Four bosons in a triple well, in one dimension

Four bosons (ħ = m = 1) move in the continuum on the whole line, in the potential v(x) = −6 exp(−(x + 2)²) − 7 exp(−x²) − 6.5 exp(−(x − 2)²). They have the Gaussian repulsion w(r) = 4 exp(−4r²). E is the lowest level, and E′ the second level.

Bounds, including those on v, orbital energies and Onsager's cost, are rounded outwards (lower ones down, upper ones up). Gaps come from the printed numbers.

Cutting the line at ±6 with Neumann conditions can only lower E, and v ≥ −0.001 outside. With one, two, three or four particles out there, their repulsion dropped and the rest bounded as below, the energy is at least −16.259 − 0.001 = −16.260, −11.322 − 2 × 0.001 = −11.324, −5.999 − 3 × 0.001 = −6.002 or −4 × 0.001 = −0.004. So a lower bound for |x| < 6 holds on the whole line, up to −16.260.

Inside the cuts, orbitals 1 to 4 have energies of at least −5.999, −5.262, −4.819, −3.577. Dropping w gives E ≥ −4 × 5.999 = −23.996.

Onsager: w is positive definite, so the four particles with countercharges 0.3, 0.8 and 0.5 at −2, 0 and 2 have energy ≥ 0, self-terms included. In place of their repulsion, v gains 0.3w(|x + 2|) + 0.8w(|x|) + 0.5w(|x − 2|), at a cost of ½(4 + 0.3² + 0.8² + 0.5²)w(0) + 0.64w(2) + 0.15w(4) ≤ 9.961. The new levels inside the cuts give E ≥ −4 × 4.641 − 9.961 = −28.525, worse than dropping w.

A preliminary trial state gives E ≤ −20.45. Bazley's inequality w ≥ P[P(w + c)⁻¹P]⁻¹P − c holds for any projection P and shift c > 0. If P keeps the orbital products with energy under the cutoff −20.45 + 6c, all others stay at or above −20.45, and a finite matrix gives the bound. Projected singly, the pairs in the orbitals (1,1,1,1), even or odd under exchange, would trade means for harmonic means:
pair | number | ⟨w⟩ | 1/⟨1/(w + 0.1)⟩ − 0.1
(1,1) even | 6 | 1.449 | 0.185
First order is about −23.996 + 6 × 1.449 ≈ −15.302. The cutoff −19.85 keeps 18 states and gives −22.362. The best trial state's main configurations in the first eight orbitals have these uncertified weights.
orbitals | energy | in that matrix's lowest state | in the best trial state
(1,1,1,3) | −3 × 5.999 − 4.819 = −22.816 | 0.2591 | 0.3398
(1,1,2,3) | −2 × 5.999 − 5.262 − 4.819 = −22.079 | 0.0212 | 0.2412
(1,1,2,2) | −2 × 5.999 − 2 × 5.262 = −22.522 | 0.0137 | 0.1041
(1,1,1,1) | −4 × 5.999 = −23.996 | 0.4893 | 0.1015
(1,1,3,3) | −2 × 5.999 − 2 × 4.819 = −21.636 | 0.0023 | 0.0692
(1,1,1,2) | −3 × 5.999 − 5.262 = −23.259 | 0.2054 | 0.0402
(1,1,2,4) | −2 × 5.999 − 5.262 − 3.577 = −20.837 | under 0.0001 | 0.0211
all others | – | 0.0090 | 0.0829

Rayleigh–Ritz with walls at ±6 gives upper bounds, and gaps are relative to w's effect, 3.44.
c | cutoff | Neumann states | lower | upper | gap | time
0.1 | −19.85 | 18 | −22.37 | −20.20 | 63% | 30 ms
0.5 | −17.45 | 47 | −21.25 | −20.35 | 26% | 30 ms
1 | −14.45 | 144 | −20.84 | −20.49 | 10% | 50 ms
2 | −8.45 | 658 | −20.626 | −20.559 | 1.9% | 0.24 s
With fewer states, Neumann cuts at ±3 give −20.881 inside and −18.793 outside, and walls there give −20.345. Neumann cuts at ±4 give −20.685 inside and −16.363 outside, and walls there give −20.541. Altogether −20.626 ≤ E ≤ −20.559.

The same method encloses the other states.
state | bound without w (inside the cuts) | main orbitals and weight | lower | upper | minus E
second level | −23.259 | (1,2,2,2), 24% | −19.710 | −19.630 | [0.849, 0.996]
third level | −22.816 | (1,1,1,2), 19% | −19.155 | −19.057 | [1.404, 1.569]

Other repulsions give:
w | E | E′ − E
0.4 exp(−4r²) | [−23.2463, −23.2397] | [0.5974, 0.6102]
exp(−4r²) | [−22.474, −22.451] | [0.543, 0.589]
2 exp(−4r²) | [−21.643, −21.600] | [0.590, 0.685]
6 exp(−4r²) | [−19.98, −19.81] | [0.83, 1.19]